Casimir inequalities for the spin-½ Heisenberg branched chain

Each cell n ∈ ℤ has spins aₙ, bₙ and cₙ of length ½ (ħ = 1), and

H = Σₙ [aₙ·cₙ + cₙ·aₙ₊₁ + 2 aₙ·bₙ].

Bound the ground-state energy per cell, e, in exact rationals by adding angular momenta.

Bounds and percentage ranges are rounded outwards (lower ends down, upper ends up), but a fraction's decimal after ≈ is rounded to the nearest. The gap and percentages come from the printed bounds.

Averaged over n, let x = ⟨aₙ·cₙ + cₙ·aₙ₊₁⟩/2 and y = ⟨aₙ·bₙ⟩, so that e = 2x + 2y. A block here is two groups of spins, with one coupling inside each and one between them. The pairs in a group of total length A add up to [A(A + 1) − Σs(s + 1)]/2, and groups of lengths A ≥ B have a scalar product in [−B(A + 1), AB]. A block's lowest level, averaged over its images under the lattice's symmetries, is a linear inequality on the means, and a linear program combines these.

Single bonds give x ≥ −3/4 and y ≥ −3/4, so e ≥ −3/2 − 3/2 = −3.

Blocks of three spins:
- a₁·(b₁ + c₁) ≥ −½×(1 + 1), so x + y ≥ −1 (the last optimum had −3/2).
Then e = 2(x + y) ≥ −2. An optimal point is x = −1/2, y = −1/2. Such blocks of four, five or six gain nothing in x and y alone.

All two-group blocks of up to six among seven consecutive spins (ordered a₁, b₁, c₁, a₂, …), with 13 unknowns, stay at −2.

From above, take products of blocks in which two groups at full length are coupled to their least total spin. The projection theorem gives the moments, and a bond between blocks has their product. Periods of 1, 2 and 3 cells were searched.
- Single spins, repeated every cell: point a₁ up and b₁, c₁ down. Then x = −1/4 and y = −1/4, so e ≤ −1.
- Pairs, repeated every cell: couple a₁ with b₁ to a singlet, so that ⟨a₁·b₁⟩ = −3/4; point c₁ up. Then x = 0 and y = −3/4, so e ≤ −3/2 = −1.5.
- Up to five spins, repeated every two cells: couple a₁ with b₁ to a singlet, so that ⟨a₁·b₁⟩ = −3/4; couple c₁ + b₂ + c₂ (spin 3/2) with a₂ to total spin 1, pointing up, so that, for example, ⟨c₁·a₂⟩ = −5/12, ⟨cᶻ₁⟩ = 5/12 and ⟨aᶻ₂⟩ = −1/4. Then x = (−2×5/12 + 2×0)/4 = −5/24 and y = (−3/4 − 5/12)/2 = −7/12, so e ≤ −19/12 ≈ −1.5833.

Numerically, locally translation-invariant density matrices on 11 spins certify e ≥ −1.76642 (1 s for the best cluster tried), and a matrix-product state of bond dimension 16 certifies e ≤ −1.76637 (0.6 s). The gap between the rational bounds −2 and −19/12 is 0.417, about 24% of |e| ≈ 1.76637. By the numerical bounds, the rational lower bound's own error is 56 to 57% of that gap.

The matrix-product state has x = −0.252 and y = −0.631 (uncertified).

With coupling J on the y bonds, e = 2x + Jy. Other blocks then matter too:
- c₁·(a₁ + a₂) ≥ −½×(1 + 1), so x ≥ −1/2.
- a₂·(c₁ + b₂ + c₂) ≥ −½×(3/2 + 1), so 2x + y ≥ −5/4.

J | optimal x, y | e ≥
0 to 1 | −1/2, −1/4 | −1 − (1/4)J
1 to 4 | −1/4, −3/4 | −1/2 − (3/4)J